7 repelling beads joined by 11 springs

Classical beads a to g move in three dimensions. Each of the springs ab, ac, ag, bc, cd, ce, cf, cg, de, ef, fg has the energy r²/2, and each of the 21 pairs of beads adds 1/r, r being their distance. Springs can cross. Enclose the lowest energy E₀.

Bounds are rounded outwards (lower ones down, upper ones up), the best c down, and energies in other dimensions up. Gaps come from the printed bounds.

For any w > 0, 1/r ≥ m(w) − wr²/2 with m = (3/2)w^(1/3), and equality at w = 1/r³. Giving each pair a weight w leaves Σ m(w) plus a quadratic form in the positions, with the matrix Ω = L − L(w), where L is the springs' graph Laplacian and L(w) that of the weights. So Ω ⪰ 0 proves E₀ ≥ Σ m(w).

Equal weights. The degrees are 3, 2, 6, 2, 3, 3, 3, and det(λ − L) = λ(λ − 2)(λ − 3)(λ − 4)(λ − 7)(λ² − 6λ + 6). Its lowest nonzero root, 1.2679, must cover the eigenvalue 7w of L(w), so w = 0.1811 (rounded down) and E₀ ≥ 17.82.

Paths. There are 11, 10 pairs at graph distances D = 1, 2. Try w = c/D³. By Cauchy–Schwarz a pair's r² is at most D times the sum of r² along a shortest path, so it loads each spring there by c/D², shared equally among such paths. The loads, divided by c, are
bc cd: 1 + (7/2)/4 = 1.875
ac ce: 1 + (5/2)/4 = 1.625
cf cg: 1 + 2/4 = 1.5
ag ef fg: 1 + 1/4 = 1.25
ab de: 1 + (1/2)/4 = 1.125
Loads up to 1 keep Ω ⪰ 0, so c ≈ 0.5333. The unrounded c gives m ≈ 1.2164, 0.6082 and E₀ ≥ 19.46. Testing Ω directly allows c = 0.6389, for 20.67.

Free weights. E is convex in the Gram matrix of the beads, so its minimum in 6 dimensions is easy to find, and its unrounded distances give the best w, here rounded down.
pairs | D | r | w | m
ab de | 1 | 1.005 | 0.985 | 1.4925
ac ce | 1 | 1.189 | 0.595 | 1.2616
ag ef | 1 | 1.062 | 0.834 | 1.4119
bc cd | 1 | 1.312 | 0.442 | 1.1426
cf cg | 1 | 1.163 | 0.635 | 1.2893
fg | 1 | 1.070 | 0.816 | 1.4017
ad be | 2 | 2.420 | 0.0705 | 0.6197
ae | 2 | 2.348 | 0.0772 | 0.6387
af eg | 2 | 1.908 | 0.143 | 0.7844
bd | 2 | 2.063 | 0.113 | 0.7252
bf dg | 2 | 2.419 | 0.0706 | 0.6200
bg df | 2 | 1.909 | 0.143 | 0.7844
Ω has the diagonal 0.295, 0.176, 2.656, 0.176, 0.295, 0.358, 0.358, and exact elimination finds only the positive pivots 0.295, 0.175, 0.189, 0.05, 0.01, 0.01. So E₀ ≥ 21.578. Weights of 14 digits (<0.01 s) give 21.591229, and with the best of 150 descents in 3D,
21.591229 ≤ E₀ ≤ 21.591230.

Relative to the upper bound, the gap is 17% with equal weights, 9.9% with paths, 4.3% with the best c and under 0.0001% with free weights. The relaxed optimum spans 2 dimensions (numerically), with Σx² = 5.46, 3.42 along its principal axes. In a ground state the form ½ Σ Ω_ij x_i·x_j of the 14-digit weights can't exceed their gap, 1×10⁻⁶. Past its lowest 3, the eigenvalues of that Ω exceed 0.069, so the squared distances from a plane sum to at most 3×10⁻⁵. In 1D the best found is 25.322.